A donor near a hard surface in a strong magnetic field

A unit charge sits at the origin, and the electron is kept to −1 < z by a hard wall, with no image forces. In effective atomic units the nonrelativistic electron has H = ½(p + A)² − 500 − 1/r, with A = 500(−y, x, 0), so B = 1000, and the lowest Landau level is at 0. In the 3D continuum, enclose E, the lowest level with L_z = −2.

Bounds, including those on constants and percentages, are rounded outwards (lower ones down, upper ones up), as are the least and greatest depths. Gaps and percentages come from the printed numbers.

The Landau level n costs 1000n. Let Vₙ(z) be the attraction's element between levels 0 and n. A unit charge at the origin has V₀ = √500·[(3 − 4ζ² + 4ζ⁴)g + 6ζ − 4ζ³]/8, with ζ = √500·|z| and g = √π exp(ζ²) erfc ζ. That peaks at (3/8)√(500π) ≤ 14.87, where (Vₙ/V₀)² = 1/12, 3/128 and 5/512 for n = 1, 2, 3, and falls as 1/|z| − 0.003/|z|³. On n ≥ 1, a computed matrix norm gives 1/r ≤ 0.53n√B, so the attraction uses at most 0.53/√1000 ≤ 0.017 of those levels' cost. Completing the square on them puts E between the lowest levels of the 1D wells V₀ and
  W = V₀ + Y/0.983,  Y = Σ Vₙχₙ over all n ≥ 1.
Freezing z gives χₙ = Vₙ/(1000n), and Schur's test allows the smoothed χₙ = (1000n + ½p_z²)⁻¹Vₙ, taken on the whole line. The table's Y is summed from unrounded Vₙ.
z | axial attraction | V₀ | V₁ | V₂ | frozen Y | smoothed Y
0 | ∞ | 14.9 | 4.29 | 2.3 | 0.022 | 0.018
0.02 | 50.0 | 14.0 | 3.63 | 1.7 | 0.015 | 0.013
0.04 | 25.0 | 12.4 | 2.55 | 1.0 | 0.0071 | 0.0072
0.08 | 12.5 | 9.22 | 1.14 | 0.29 | 0.0013 | 0.0016
0.16 | 6.25 | 5.65 | 0.288 | 0.033 | 8.4e-5 | 9.8e-5
0.4 | 2.50 | 2.45 | 0.0252 | 6.2e-4 | 6.3e-7 | 6.6e-7
1.6 | 0.625 | 0.624 | 4.21e-4 | 6.9e-7 | 1.8e-10 | 1.8e-10

The nodes of u″ = −q²u, q² = 2(depth + ε), count the levels below ε. Take ε = −5.65 with the frozen W's greatest depth in each step, and ε = −3.75 with V₀'s least. Start from u(−1) = 0, and carry q and u′/u unrounded.
z | greatest | q | final u′/u | least | q | final u′/u
−1 to −0.37 | 2.66 | 2.45i | 2.68 | 0.997 | 2.35i | 2.60
−0.37 to −0.23 | 4.14 | 1.74i | 2.26 | 2.64 | 1.49i | 2.14
−0.23 to −0.16 | 5.67 | 0.200 | 1.95 | 4.12 | 0.860 | 1.82
−0.16 to −0.11 | 7.54 | 1.94 | 1.60 | 5.64 | 1.94 | 1.49
−0.11 to −0.07 | 9.93 | 2.93 | 1.18 | 7.51 | 2.74 | 1.12
−0.07 to −0.04 | 12.4 | 3.67 | 0.751 | 9.9 | 3.51 | 0.727
−0.04 to −0.02 | 14.1 | 4.11 | 0.406 | 12.3 | 4.14 | 0.379
−0.02 to 0.03 | 14.9 | 4.30 | −0.523 | 13.2 | 4.35 | −0.571
0.03 to 0.05 | 13.3 | 3.91 | −0.839 | 11.4 | 3.91 | −0.887
0.05 to 0.09 | 11.6 | 3.45 | −1.36 | 8.58 | 3.11 | −1.32
0.09 to 0.13 | 8.61 | 2.43 | −1.69 | 6.65 | 2.41 | −1.64
0.13 to 0.18 | 6.68 | 1.44 | −1.96 | 5.1 | 1.64 | −1.94
0.18 to 0.26 | 5.12 | 1.03i | −2.23 | 3.68 | 0.374i | −2.28
0.26 to 0.4 | 3.7 | 1.97i | −2.44 | 2.45 | 1.61i | −2.80
Beyond 0.4 the depths 2.47 and 0 add a node if u′/u < −2.52 and −2.74. With 0 and 1 nodes, −5.65 ≤ E ≤ −3.75.

With fine steps, and χ₁ to χ_N smoothed and used in the trial f(z)(|0⟩ + Σχₙ|n⟩):
N | lower | upper | gap/binding | seconds
0 | −4.7589 | −4.7557 | 0.067% | 0.3
1 | −4.75863 | −4.75791 | 0.015% | 0.3
3 | −4.75860 | −4.75819 | 0.0086% | 0.3
10 | −4.75860 | −4.75822 | 0.0080% | 0.3
40 | −4.75860 | −4.75822 | 0.0080% | 0.3
Relative gaps use the electron's binding energy at the best upper bound, 4.75822. The adiabatic approximation, which keeps V₀ alone, has its level between −4.75608 and −4.75578. So the fine steps account for a gap of at most 0.0064%, and that approximation misses between 0.044% and 0.060% of the binding.

The adiabatic state has ⟨V₀⟩ ≈ 6.64, ⟨z⟩ ≈ 0.019 and √⟨z²⟩ ≈ 0.281 (uncertified), and rms distance from the axis √(6/1000) ≈ 0.0775.

Varying the wall's z:
wall's z | lower | upper
1 | −0.180280 | −0.180257
0 | −0.482405 | −0.482329
−0.2 | −1.52547 | −1.52522
−0.5 | −4.05428 | −4.05389
−1 | −4.75860 | −4.75822
−2 | −4.80513 | −4.80476